Grand potential of free fermions on the cubic lattice with axial second neighbours at T = 1

The infinite cubic lattice with axial second neighbours has a site at each integer (r₁,r₂,r₃). Bonds join sites that differ by (1,0,0), (0,1,0), (0,0,1) or (2,0,0). Spinless fermions hop with the one-particle matrix h, whose elements are −1 on every bond, at zero chemical potential. With Boltzmann's constant 1, bound W = −T ln 2 − Ω, where Ω is the grand potential per site.

Bounds are rounded outwards (lower ones down, upper ones up), and the gaps between them come from the printed numbers.

Over h's eigenvalues ε, Ω = ⟨ε⟩/2 − T⟨ln 2cosh(ε/2T)⟩. So W is the mean of g(x) = ln cosh((1/2)√x) over the spectrum of x = h². As a sum of T ln(1 + x/ν²) over Matsubara frequencies ν, g has derivatives of alternating sign. The largest absolute row sum of h is 8, so x ≤ 64.

Summing the squares in a row of hᵏ gives the diagonal of h²ᵏ.
h²: 8×1² = 8; h⁴: 8² + 24×2² + 8×1² = 168; h⁶: 8×21² + 33×6² + 2×4² + 44×3² + 6×1² = 5150; h⁸: 168² + 2×76² + 22×72² + 2×46² + 2×41² + 4×40² + 20×24² + 8×16² + 80×12² + 2×8² + 22×6² + 34×4² + 6×1² = 194376.

For k = 0, 1, …, the moments mₖ = ⟨xᵏ⟩ begin 1, 8, 168, 5150, 194376, 8345988, 390107454, 19325798206. The means of (64 − x)xᵏ begin 56, 344, 5602, 135224, 4094076, 144035778.

A Gauss, Radau or Lobatto rule replaces the spectrum by a few weighted nodes with the same moments up to order K, fixing none, one or both ends of x's range as nodes. The others are the roots of a polynomial that is orthogonal under the weight which vanishes at those ends. The rule integrates a Hermite interpolant of g, whose remainder has one sign, so rules with a node at 0 give lower bounds and the others upper bounds.
K = 1: Lobatto gives (7/8) g(0) + (1/8) g(64), so W ≥ 0.413.
   Gauss gives g(8), so W ≤ 0.779.
K = 2: Radau gives (13/21) g(0) + (8/21) g(21), so W ≥ 0.612.
   Radau gives (392/405) g(43/7) + (13/405) g(64) ≈ 0.607 + 0.106, so W ≤ 0.713.
K = 3: Lobatto gives 0.54494 g(0) + 0.44271 g(2801/172) + 0.012352 g(64) ≈ 0 + 0.594 + 0.041, so W ≥ 0.635.
   Gauss, from the roots of 52x² − 1903x + 6488, gives 0.8553 g(3.805) + 0.14473 g(32.791) ≈ 0.355 + 0.315, so W ≤ 0.670.
K = 4: Radau, from the roots of 3244x² − 172452x + 1533167, gives 0.4556 g(0) + 0.4837 g(11.29) + 0.06067 g(41.87) ≈ 0 + 0.494 + 0.154, so W ≥ 0.648.
   Radau, from the roots of 48844x² − 1411364x + 3783663, gives 0.7916 g(2.990) + 0.2022 g(25.91) + 0.0061534 g(64) ≈ 0.2650 + 0.3757 + 0.0204, so W ≤ 0.662.
K = 5: Lobatto, from the roots of x² − 43.0031x + 307.208, gives 0.4075 g(0) + 0.49087 g(9.0473) + 0.097978 g(33.956) + 0.003626 g(64) ≈ 0 + 0.42166 + 0.21784 + 0.01199, so W ≥ 0.6514.
   Gauss, from the roots of 698543x³ − 48753524x² + 755345094x − 1449665170, gives 0.71105 g(2.2299) + 0.259806 g(19.2715) + 0.029147 g(48.292) ≈ 0.18213 + 0.39338 + 0.08110, so W ≤ 0.6567.

Gaps are relative to the last row's midpoint, W ≈ 0.654, and some odd K are skipped.
K | W ≥ | W ≤ | gap/W
6 | 0.6532 | 0.6554 | 0.34%
7 | 0.65376 | 0.65461 | 0.13%
8 | 0.65404 | 0.65440 | 0.055%
10 | 0.654180 | 0.654244 | 0.0098%
12 | 0.654204 | 0.654217 | 0.0020%
14 | 0.6542093 | 0.6542116 | 0.00035%
These rules and 14 exact moments took 0.2 s. The high-temperature series begins 1 − 7/8 + 515/288 − 19669/3840 ≈ −3.209, with growing terms from the second on. Over a range of T, K = 8 gives:
T | W ≥ | W ≤
4 | 0.237816 | 0.237817
2 | 0.424440 | 0.424441
1 | 0.65404 | 0.65440
1/2 | 0.8503 | 0.8590
1/4 | 0.969 | 1.006

The derivatives of ½√x tanh(√x/2T) and of √x alternate too. At K = 14, the first gives the energy −0.981012 ≤ ⟨H − μN⟩ ≤ −0.980985 per site, hence for the entropy s = (⟨H − μN⟩ − Ω)/T, 0.366344 ≤ s ≤ 0.366374. The second gives −1.160 ≤ Ω ≤ −1.124 at T = 0.